Slowest relaxation of a stirred mixture of 4 species

N particles react by
2A ⇌ A + B, k = 1 forward, 1 back
2A ⇌ A + C, k = 1 forward, 1 back
2A ⇌ B + C, k = 1 forward, 1 back
A + B ⇌ 2C, k = 1 forward, 1 back
A + C ⇌ B + C, k = 1 forward, 1 back
A + D ⇌ B + D, k = 1 forward, 1 back
A + D ⇌ C + D, k = 1 forward, 1 back
at rates k·nn′/N, or k·n(n − 1)/N for like reactants. Bound the master equation's least nonzero decay rate Δ, over all compositions, as N → ∞.

All bounds are rounded outwards (lower ones down, upper ones up). The percentage width comes from the printed bounds.

Write dp/dt = −Hp/N. Detailed balance holds at A:B:C:D = 1:1:1:3, so H is similar to a sum of positive terms hᵢⱼ, one for each pair of particles. It conserves n(D). Two particles: H = [[6,−1,−1,−1,0], [−2,2,0,0,−2], [−2,0,2,−1,0], [−2,0,−1,2,0], [0,−1,0,0,2]] on AA,AB,AC,BC,CC; H = [[2,−1,−1], [−1,1,0], [−1,0,1]] on AD,BD,CD; and H = 0 on any other pair. So a pair term has norm at most 7.084.

Upper bounds. The fractions obey a′ = −4a² − 2ad + 3bc + bd + c² + cd, b′ = 2a² − 2ab + ac + ad − 2bc − bd + c², c′ = 2a² + 2ab − ac + ad − bc − 2c² − cd, d′ = 0. Near an equilibrium, linear observables are eigenfunctions up to an error of order 1/√N, so each nonzero eigenvalue x of the linearized dynamics is at least Δ. Among the species present, its matrix is minus the Jacobian. For absent species it is instead minus the rate matrix of one such particle in that background, which counts as lost when a reaction leaves two of them. A search for equilibria with low x gave these examples. By composition A:B:C:D,
0:1:0:0 has [[2,0,0,0], [0,0,0,0], [0,0,2,0], [0,0,0,1]], x(x − 1)(x − 2)² = 0, so Δ ≤ 1.
0:0:0:1 has [[2,−1,−1,0], [−1,1,0,0], [−1,0,1,0], [0,0,0,0]], x²(x − 1)(x − 3) = 0, so Δ ≤ 1.
1:1:1:0 has [[8,−3,−5,0], [−3,4,−1,0], [−5,−1,6,0], [0,0,0,0]]/3, x²(3x² − 18x + 23) = 0, so Δ ≤ (9 − 2√3)/3 ≤ 1.846.
1:1:1:18 has [[44,−21,−23,0], [−21,22,−1,0], [−23,−1,24,0], [0,0,0,0]]/21, x²(147x² − 630x + 527) = 0, so Δ ≤ (45 − 2√111)/21 ≤ 1.140.
1:1:1:3 has [[14,−6,−8,0], [−6,7,−1,0], [−8,−1,9,0], [0,0,0,0]]/6, x²(6x² − 30x + 31) = 0, so Δ ≤ (15 − √39)/6 ≤ 1.460.
1:1:1:6 has [[20,−9,−11,0], [−9,10,−1,0], [−11,−1,12,0], [0,0,0,0]]/9, x²(27x² − 126x + 119) = 0, so Δ ≤ (21 − 2√21)/9 ≤ 1.315.

Lower bounds. H² sums products of pair terms that coincide (≥ 0), share one particle (T) or are disjoint (R ≥ 0). If T + tR ≥ κH for n particles and some fixed t, averaging over the n-subsets of N particles gives T + tR(n − 3)/(N − 3) ≥ κH(N − 2)/(n − 2). For large N the left side is at most H², so Δ ≥ κ/(n − 2). For n = 3, κ is the least generalized eigenvalue away from the zero mode. On the classes of connected states on which H acts:
AAA,AAB,AAC,ABB,ABC,ACC,BBC,BCC,CCC: H = [[18,−2,−2,0,−1,0,0,0,0], [−6,10,0,−2,−1,−2,−2,0,0], [−6,0,10,0,−2,−2,0,−2,0], [0,−2,0,4,0,0,0,−2,0], [−6,−2,−4,0,6,0,−2,0,−6], [0,−2,−2,0,0,6,0,−2,0], [0,−2,0,0,−1,0,4,0,0], [0,0,−2,−2,0,−2,0,6,0], [0,0,0,0,−1,0,0,0,6]], T = [[228,−38,−38,4,−11,6,6,4,6], [−114,68,16,−12,−3,−24,−12,6,6], [−114,16,72,4,−16,−14,4,−14,6], [12,−12,4,8,0,8,0,−12,0], [−66,−6,−32,0,38,8,−12,4,−48], [18,−24,−14,8,4,28,4,−16,0], [18,−12,4,0,−6,4,8,0,6], [12,6,−14,−12,2,−16,0,28,0], [6,2,2,0,−8,0,2,0,24]], κ = 0.1911
AAD,ABD,ACD,BBD,BCD,CCD: H = [[10,−2,−2,0,−1,0], [−4,5,0,−2,−1,−2], [−4,0,5,0,−2,−2], [0,−1,0,2,0,0], [−2,−1,−2,0,4,0], [0,−1,−1,0,0,4]], T = [[64,−18,−18,4,−1,6], [−36,22,9,−8,−4,−10], [−36,9,24,0,−9,−12], [4,−4,0,2,0,2], [−2,−4,−9,0,12,4], [6,−5,−6,2,2,10]], 83κ⁵ − 1284κ⁴ + 6759κ³ − 14907κ² + 12219κ − 1017 = 0, κ = 0.09344
ADD,BDD,CDD: H = [[4,−2,−2], [−2,2,0], [−2,0,2]], T = [[12,−6,−6], [−6,4,2], [−6,2,4]], (κ − 1)(κ − 3) = 0, κ = 1
So Δ ≥ 0.0934.
For n = 4, t = 1, κ is the least generalized eigenvalue away from the zero mode. On the classes of connected states on which H acts:
the 14 states connected to AAAA: κ = 0.8476
the 10 states connected to AAAD: κ = 0.5792
AADD,ABDD,ACDD,BBDD,BCDD,CCDD: H = [[14,−3,−3,0,−1,0], [−6,8,0,−4,−2,−2], [−6,0,8,0,−3,−4], [0,−2,0,4,0,0], [−2,−2,−3,0,6,0], [0,−1,−2,0,0,6]], T + R = [[168,−50,−50,12,2,16], [−100,72,24,−36,−18,−20], [−100,24,76,0,−28,−44], [12,−18,0,16,2,4], [4,−18,−28,4,36,12], [16,−10,−22,4,6,32]], 415κ⁵ − 13472κ⁴ + 157670κ³ − 834712κ² + 1963856κ − 1557408 = 0, κ = 1.568
ADDD,BDDD,CDDD: H = [[6,−3,−3], [−3,3,0], [−3,0,3]], T + R = [[36,−18,−18], [−18,12,6], [−18,6,12]], (κ − 2)(κ − 6) = 0, κ = 2
So Δ ≥ 0.289.

Lower bounds on Δ as n grows. Knabe's version uses only the n-particle gap ε and the pair term's norm, and the other columns are κ/(n − 2):
n | largest matrix | gap ε of H ≥ | Knabe (ε − 7.084)/(n − 2) | t = 0 | t = 1 | t = 100 | seconds
3 | 9 | 1.759 | none | 0.0934 | 0.0934 | 0.0934 | 0.05
4 | 14 | 2.548 | none | 0.204 | 0.289 | 0.662 | 0.06
5 | 20 | 3.403 | none | 0.261 | 0.426 | 0.884 | 0.07
7 | 35 | 5.309 | none | 0.335 | 0.623 | 0.985 | 0.09
10 | 65 | 8.366 | 0.160 | 0.400 | 0.786 | 0.9964 | 0.2
15 | 135 | 13.43 | 0.488 | 0.452 | 0.878 | 0.9980 | 0.4
25 | 350 | 23.46 | 0.712 | 0.481 | 0.933 | 0.9989 | 3

So 0.9989 ≤ Δ ≤ 1, a width of 0.11% of the upper bound. A worst state (uncertified) at n = 25, t = 100 has mean composition ≈0:96:≈0:4%, against 0:100:0:0% for the nearest tied best equilibrium above.